Ground state of 16 particles with the Coulomb repulsion 1/r on a prolate spheroid

16 identical classical particles lie on the spheroid ρ² + (z/1.5)² = 1 (ρ is the distance from the z axis). Each of the 120 pairs adds v = 1/r, with r the straight-line distance. Enclose the lowest energy E₀ over all configurations.

Bounds are rounded outwards (lower ones down, upper ones up). Gaps come from the printed bounds, and shares of the gap are rounded so that they add up.

The tangent in r² at r = 2.19 gives v ≥ 0.68493 − 0.047604r² (rounded outwards). All points lie in a ball of squared radius 2.25, so Σ_pairs r² ≤ 576, and E₀ ≥ 54.7. A regular 16-gon at ρ = 1 has the distances 0.39, 0.765, 1.111, 1.414, 1.663, 1.848, 1.962, 2. Unrounded, they give v = 2.56, 1.31, 0.900, 0.707, 0.601, 0.541, 0.510, 0.500, so E₀ ≤ 118.1.

The best of 600 numerical descents (point group C2), with its particles grouped by place on the meridian, and with distances and energies from the unrounded positions:
particles | ρ | z | azimuths φ (°) | nearest r | Σv within
3 | 0.37 to 0.63 | 1.16 to 1.4 | 50 161 267 | 0.81 to 0.87 | 3.491
4 | 0.87 to 0.95 | 0.47 to 0.75 | 0 87 219 293 | 0.94 to 1.07 | 4.364
1 | 0.996 | 0.139 | 151 | 1.092 | 0
1 | 0.996 | −0.139 | 40 | 1.092 | 0
4 | 0.87 to 0.95 | −0.75 to −0.47 | 103 191 258 332 | 0.94 to 1.07 | 4.364
3 | 0.37 to 0.63 | −1.4 to −1.16 | 29 141 283 | 0.81 to 0.87 | 3.491
Pairs between rows add 63.930. The total, verified and rounded up, gives E₀ ≤ 79.640.

Let K(x, x′) = Σ_m K_m(s, s′) cos m(φ − φ′), s being the place on the meridian. If each K_m is a positive semidefinite form in a few functions of s, then Σ_ij K, with i = j included, is a sum of squares. Subtracting it and sharing the one-body terms among the pairs gives E₀ ≥ 120 min [v − 2K(x, x′) + W(x) + W(x′)] with W = −K(x, x)/15. With functions adapted to the trial configuration above, a semidefinite program picks K at sampled positions, and the minimum is then bounded rigorously on small cells that cover all positions. Its dual, the relaxed optimum, is a pair distribution that no configuration need have. The table gives its (uncertified) particle count and mean z in zones cut midway between the rows above, omitting zones with under 0.01 and merging neighbours whose means nearly coincide. Gaps are relative to 16a|v′(a)| = 16.5, with a = 0.970 the median nearest distance.
functions for m = 0, 1, … | relaxed optimum | lower bound | gap | seconds
4 2 1 | 3.38 at 1.5, 3.84 at 0.48, 0.81 at 0.19, 0.73 at −0.23, 3.85 at −0.47, 3.39 at −1.5 | 73.24 | 39% | 6.4
6 4 2 1 | 4.09 at 1.18, 1.55 at 0.75, 4.7 at ≈0, 1.73 at −0.76, 3.93 at −1.19 | 78.09 | 9.4% | 7.6
8 6 5 3 2 | 3.06 at 1.22, 2.87 at 0.77, 2.21 at 0.12, 1.9 at −0.13, 3.21 at −0.78, 2.75 at −1.25 | 79.477 | 0.99% | 7.2
11 9 7 6 5 3 2 1 | 3.14 at 1.24, 3.16 at 0.66, 1.93 at 0.1, 1.49 at −0.13, 3.23 at −0.67, 3.05 at −1.25 | 79.563 | 0.47% | 8.7
13 12 11 10 9 7 6 5 3 2 | 3.16 at 1.24, 3.12 at 0.66, 1.85 at 0.13, 1.65 at −0.15, 3.1 at −0.67, 3.12 at −1.24 | 79.574 | 0.40% | 16

Of the best kernel's gap of 0.066 (with shares from unrounded values), 26% is the trial's Σ_ij K, led by m = 2 (8%), m = 3 (5%), m = 7 (4%) and m = 1 (3%). Passing from sampled positions to whole cells loses 24%, and the rest is pairs above the minimum.

The number n of particles with |z| < 1.5 cos(7π/16) ≈ 0.293 is 2 in the trial and 3.38 in the best kernel's relaxed optimum. Adding up the table's zones by their means would give 3.50, but the cut runs through a zone. Once n is fixed, pairs with two, one or no particles there can have separate minima. For n = 2 a new kernel gives 1 × 0.662931 + 28 × 0.663136 + 91 × 0.663137 ≥ 79.576. One more kernel is made for n = 0 to 1 together and one for n = 3 to 16 together (58 s in all), and each n takes the best bound from any kernel, the earlier ones included:
n | E, at least
0 | 79.582
1 | 79.578
2 to 4 | 79.576
5 to 6 | 79.577
7 to 8 | 79.578
9 | 79.579
10 to 11 | 79.580
12 | 79.581
13 to 14 | 79.582
15 | 79.583
16 | 79.584
No value of n is ruled out. In all, 79.576 ≤ E₀ ≤ 79.640, a gap of 0.39% against the tangent's 151%.